A ground-state bootstrap for the chain of Heisenberg dimers with Ising links in a field

Each cell n ∈ ℤ has two spins ½, with Pauli matrices (Xₙ, Yₙ, Zₙ) and (X′ₙ, Y′ₙ, Z′ₙ), and

H = Σₙ [XₙX′ₙ + YₙY′ₙ + ZₙZ′ₙ + 0.25 X′ₙXₙ₊₁ − 0.75 (Zₙ + Z′ₙ)].

Without a trial state, bound ⟨X′ₙXₙ₊₁⟩ and the energy per cell, e, in every translation-invariant ground state.

Bounds are rounded outwards (lower ones down, upper ones up). Widths and percentages come from the printed bounds.

A ground state is stationary and no local operator A can lower its energy, so ⟨[H, A]⟩ = 0 and ⟨A†[H, A]⟩ ≥ 0. For example,

[H, Xₙ] = 2i(−0.75Yₙ + YₙZ′ₙ − ZₙY′ₙ),
[H, Zₙ] = 2i(−0.25X′ₙ₋₁Yₙ + XₙY′ₙ − YₙX′ₙ),
[H, X′ₙ] = 2i(−0.75Y′ₙ − YₙZ′ₙ + ZₙY′ₙ),
[H, Z′ₙ] = 2i(−XₙY′ₙ + YₙX′ₙ − 0.25Y′ₙXₙ₊₁).

A semidefinite program over locally translation-invariant density matrices on four spins (ordered 1, 1′, 2, …) gives only ⟨X′ₙXₙ₊₁⟩ ≥ −1. Each line adds one equation, or the real part of one inequality, rescaled and with its strings translated to the origin. It was picked for its gain and brevity, from up to 12 violated ones tried at that step. Its value at the previous optimum and the program's new bound follow. Any last steps that gained almost nothing are left out.
- A = Z₁ − X₁X′₁ − iX₁Y′₁: ⟨2Z₁ + 10Z′₁ − 5X₁X′₁ − 11Y₁Y′₁ + 2Z₁Z′₁ − 2X′₁X₂ − X′₁Z₂X′₂⟩ ≥ 14 (was 2.00), and now ⟨X′ₙXₙ₊₁⟩ ≥ −0.797.
- A = X₁ + iZ₁Y′₁: ⟨3Z₁ + 3Z′₁ + 8X₁X′₁ − 8Y₁Y′₁ − 8Z₁Z′₁ − 2X′₁X₂⟩ ≥ 8 (was 2.40), and now ⟨X′ₙXₙ₊₁⟩ ≥ −0.574.
- A = 2Y₁ − iX′₁ − 2iZ₁X′₁: ⟨4Z₁ − 9Z′₁ − 38X₁X′₁ + 22Y₁Y′₁ − 24Z₁Z′₁ − 8X′₁X₂ − 8X′₁X′₂ − 2X′₁Z₂X′₂⟩ ≥ 32 (was −8.73), and now ⟨X′ₙXₙ₊₁⟩ ≥ −0.409.
- A = Y′₁ − iX₁Z′₁: ⟨3Z₁ + 3Z′₁ − 8X₁X′₁ + 8Y₁Y′₁ − 8Z₁Z′₁ − 2X′₁X₂ − 2X₁X₂⟩ ≥ 8 (was 6.95), and now ⟨X′ₙXₙ₊₁⟩ ≥ −0.292.

Starting afresh from ⟨X′ₙXₙ₊₁⟩ ≤ 1:
- A = Z′₁ − iY₁X′₁ + Y₁Y′₁: ⟨2Z₁ + 10Z′₁ − 5X₁X′₁ − 11Y₁Y′₁ + 2Z₁Z′₁ − 4X′₁X₂ + 2X′₁X₂Z′₂ + X′₁Z₂X′₂⟩ ≥ 14 (was −4.00), and now ⟨X′ₙXₙ₊₁⟩ ≤ 0.465.
- A = Z₁Z′₁: ⟨X′₁X₂⟩ ≤ 0 (was 0.46), and now ⟨X′ₙXₙ₊₁⟩ ≤ 0.001.

Starting afresh from e ≤ 2.514:
- A = 2X′₁Y₂ + iY′₁Y₂: ⟨31Z₁ + 15Z′₁ − 24X₁X′₁ − 16Y₁Y′₁ − 40Z₁Z′₁ − 4X′₁X₂ − 12Z′₁Z₂ + 16Z′₁X₂X′₂ + 16Z′₁Z₂Z′₂⟩ ≥ 12 (was −113.81), and now e ≤ 0.908.
- A = 2Z₁ + 2iY₁X′₁ − Y₁Y′₁: ⟨7Z₁ + 23Z′₁ − 38X₁X′₁ − 26Y₁Y′₁ + 20Z₁Z′₁ − 10X′₁X₂ − 8X′₁X′₂ − 2X₁Z′₁X₂ + 4X′₁X₂Z′₂⟩ ≥ 44 (was −81.19), and now e ≤ −0.312.
- A = 2X₁ + iY′₁ + 2iZ₁Y′₁: ⟨4Z₁ − 9Z′₁ + 22X₁X′₁ − 38Y₁Y′₁ − 24Z₁Z′₁ − 9X′₁X₂ − 2X₁Z′₁X₂ − 4Z₁X′₁X₂⟩ ≥ 32 (was −49.71), and now e ≤ −2.226.

The state may be averaged over complex conjugation and over the Pauli strings that commute with H, which settles many equations. With the remaining ones that fit the window (for single strings A within it), and the inequalities of all A on k adjacent spins, the bounds are as follows. Where a smaller program happened to certify slightly more, the tables keep its bound. Widths are those of e, relative to the estimate |e| ≈ 3.00846 from the trial state below.

spins | k | equations | ⟨X′ₙXₙ₊₁⟩ | e | width / |e| | time
3 | 1 | 1 | −0.957 to 0.922 | −3.019 to −0.562 | 82% | 0.05 s
4 | 2 | 12 | −0.135 to 0.001 | −3.017 to −2.999 | 0.60% | 0.1 s
5 | 3 | 32 | −0.0749 to −0.060 | −3.009054 to −3.0078 | 0.042% | 1 s
6 | 3 | 240 | −0.0749 to −0.060 | −3.009054 to −3.0078 | 0.042% | 15 s

A matrix-product state of bond dimension 8 has ⟨X′ₙXₙ₊₁⟩ = −0.0678 and proves e ≤ −3.00846. On five spins:

conditions | ⟨X′ₙXₙ₊₁⟩
equations only | −0.640 to 0.678
equations, k = 1 | −0.613 to 0.463
equations, k = 2 | −0.0749 to −0.060
equations, k = 3 | −0.0749 to −0.060
e ≤ −3.00846 only | −0.096 to −0.055
equations, k = 3, e ≤ −3.00846 | −0.0749 to −0.0674

The interval from commutators, of width 0.0149, is 2.8 times narrower than the one from the trial energy, of width 0.041. On five spins positivity alone gives e ≥ −3.009066, and commutators raise that to −3.009054, closing about 2% of its gap to −3.00846. Without a trial state, the best bounds are −0.0749 ≤ ⟨X′ₙXₙ₊₁⟩ ≤ −0.060 and −3.009054 ≤ e ≤ −3.0078. They come from the first table's row for six spins. The programs' certificates are not printed.